Ising model on the maple-leaf lattice, with J₁, J₁′, J₁″, W and h

The infinite maple-leaf lattice consists of the integer points (x, y) with x + 3y not divisible by 7, with metric R² = x² + xy + y². Each site has a spin σ = ±1, and H = Σ J σᵢσⱼ + Σ W σᵢσⱼσₖ − Σ h σᵢ, counting each pair once, with couplings labelled by symmetry class. W acts on every image of the equilateral triangle (1,0), (2,0), (1,1) (1/3 per site).

class | R² | example | pairs per site
1 | 1 | (1,0) to (2,0) | 1
1′ | 1 | (1,0) to (0,1) | 1
1″ | 1 | (0,1) to (1,1) | 1/2

Bound the ground-state energy per site, E₀, for (J₁, J₁′, J₁″, W, h) = (12, 3, 6, −5, 1), (3, 3, 1, −1, 2) and (6, −3, −1, 1, 1).

With spatial averages M = ⟨σ⟩, C = ⟨σᵢσⱼ⟩ and T = ⟨σᵢσⱼσₖ⟩, the energy per site is E = J₁C₁ + J₁′C₁′ + (1/2)J₁″C₁″ + (1/3)WT − hM. An inequality that holds in every state of a small cluster can be averaged over all the cluster's symmetry images. That makes it a linear constraint on these moments in any configuration, periodic or not. Below, a, b, c, … are the values on a cluster's sites, in order, and brackets give the classes of their pairs. Each step adds a constraint that the last optimum violates, and minimizes E again. The steps were picked from a wider search, with the final certificate known.

For (12, 3, 6, −5, 1), E = −M + 12C₁ + 3C₁′ + 3C₁″ − (5/3)T. Term by term, E ≥ −62/3 at the moments (M, C₁, C₁′, C₁″, T) = (1, −1, −1, −1, 1).
On the pair a (0,1), b (1,1) [in class 1″], L₁ = ⟨(1−a)(1−b)⟩ = 1 − 2M + C₁″ ≥ 0. It was −2 at the last optimum; now linear programming gives E ≥ −59/3 at (0, −1, −1, −1, 1).
On the equilateral triangle a (1,0), b (2,0), c (1,1) [all pairs in class 1], ⟨(a+b+c)²⟩ = 3 + 6C₁ ≥ 1, as the sum is odd, so L₂ = 1 + 3C₁ ≥ 0. It was −2; now E ≥ −35/3 at (0, −1/3, −1, −1, 1).
On (1,0), (0,1), (1,1) [ac in class 1; ab in 1′; bc in 1″], (a+b+c)² ≥ 1 gives L₃ = 1 + C₁ + C₁′ + C₁″ ≥ 0. It was −4/3; now E ≥ −25/3 at (2/3, −1/3, −1, 1/3, 1).
On (1,0), (2,0) [in class 1], L₄ = ⟨(1−a)(1−b)⟩ = 1 − 2M + C₁ ≥ 0. It was −2/3; now E ≥ −8 at (1/3, −1/3, −1, 1/3, 1).
On (1,0), (2,0), (1,1) [all pairs in class 1; abc in T], L₅ = ⟨(1−a)(1−b)(1−c)⟩ = 1 − 3M + 3C₁ − T ≥ 0. It was −2; now E ≥ −22/3 at (−1/3, −1/3, −1, 1/3, 1).
The certificate is E + 22/3 = (8/3)L₂ + 3L₃ + (1/3)L₅ + (4/3)(1 − T), in which no term is negative. From above, a search of periodic cells suggests σ = +1 only where x − y ≡ 0 mod 3 (18-site cell). Per cell 12 of 18, 12 of 18 and 6 of 9 pairs are antiparallel, and the moments are (−1/3, −1/3, −1/3, −1/3, 1), so E₀ = −22/3.
Relative to the ordering energy (a uniformly random configuration’s energy minus this one’s), 22/3, the gap went 182%, 168%, 59%, 14%, 9.1%, 0, and dropping one constraint reopens it to 73% (L₂), 55% (L₃) or 9.1% (L₅). The simpler choice of σ = −1 only where 2x − y ≡ 1, 2, 5, 6, 10, 11 mod 14 (12-site cell) has moments (0, −1/3, −1, 1/3, 0), so the certificate's nonzero term is 1 − T = 1, and it lies (4/3)·1 = 4/3 above the lower bound.

For (3, 3, 1, −1, 2), E = −2M + 3C₁ + 3C₁′ + (1/2)C₁″ − (1/3)T. With L₁ to L₅, E ≥ −25/6 at (1/3, −1/3, −1, 1/3, −1).
On (1,0), (0,1) [in class 1′], L₆ = ⟨(1−a)(1−b)⟩ = 1 − 2M + C₁′ ≥ 0. It was −2/3; now E ≥ −23/6 at (0, −1/3, −1, 1/3, 0).
The certificate is E + 23/6 = (1/2)L₂ + (1/2)L₃ + (1/3)L₅ + (1/2)L₆ + 2(1 + C₁′). Take σ = −1 only where 2x − y ≡ 1, 2, 5, 6, 10, 11 mod 14 (12-site cell). Per cell 8 of 12, 12 of 12 and 2 of 6 pairs are antiparallel, which matches the optimum, so E₀ = −23/6.
Relative to the ordering energy, 23/6, the gap went 8.7%, 0, and dropping one constraint reopens it to 17% (L₂), 17% (L₃), 8.7% (L₅) or 8.7% (L₆). For general couplings the multipliers are (2J₁ − J₁″ + 2W)/6 on L₂, J₁″/2 on L₃, −W/3 on L₅, (W + h)/2 on L₆ and (2J₁′ − J₁″ − W − h)/2 on (1 + C₁′). Varying J₁″ alone, the proof holds for 0 ≤ J₁″ ≤ 4.

For (6, −3, −1, 1, 1), E = −M + 6C₁ − 3C₁′ − (1/2)C₁″ + (1/3)T. With L₁ to L₆, E ≥ −37/6 at (1/3, −1/3, 1, 1, −1).
On the sites of L₃, (a−b+c)² ≥ 1 gives L₇ = 1 + C₁ − C₁′ − C₁″ ≥ 0. It was −4/3; now E ≥ −11/2 at (1/3, −1/3, 1, −1/3, −1).
The certificate is E + 11/2 = (5/3)L₂ + (1/2)L₄ + (1/2)L₇ + (5/2)(1 − C₁′) + (1/3)(1 + T). Take σ = −1 only where x − 4y ≡ 1, 4, 5, 16, 17, 20 mod 21 (18-site cell). Per cell 12 of 18, 0 of 18 and 6 of 9 pairs are antiparallel, which matches the optimum, so E₀ = −11/2.
Relative to the ordering energy, 11/2, the gap went 12%, 0, and dropping one constraint reopens it to 55% (L₂) or 12% (L₇). Dropping just L₄ costs nothing. As C₁″ = −1/3 + (1/3)L₂ − L₇ + (1 − C₁′), any configuration within ε of E₀ has −1/3 − 2ε ≤ C₁″ ≤ −1/3 + (2/5)ε.

The searches whose results were kept took 0.3 s.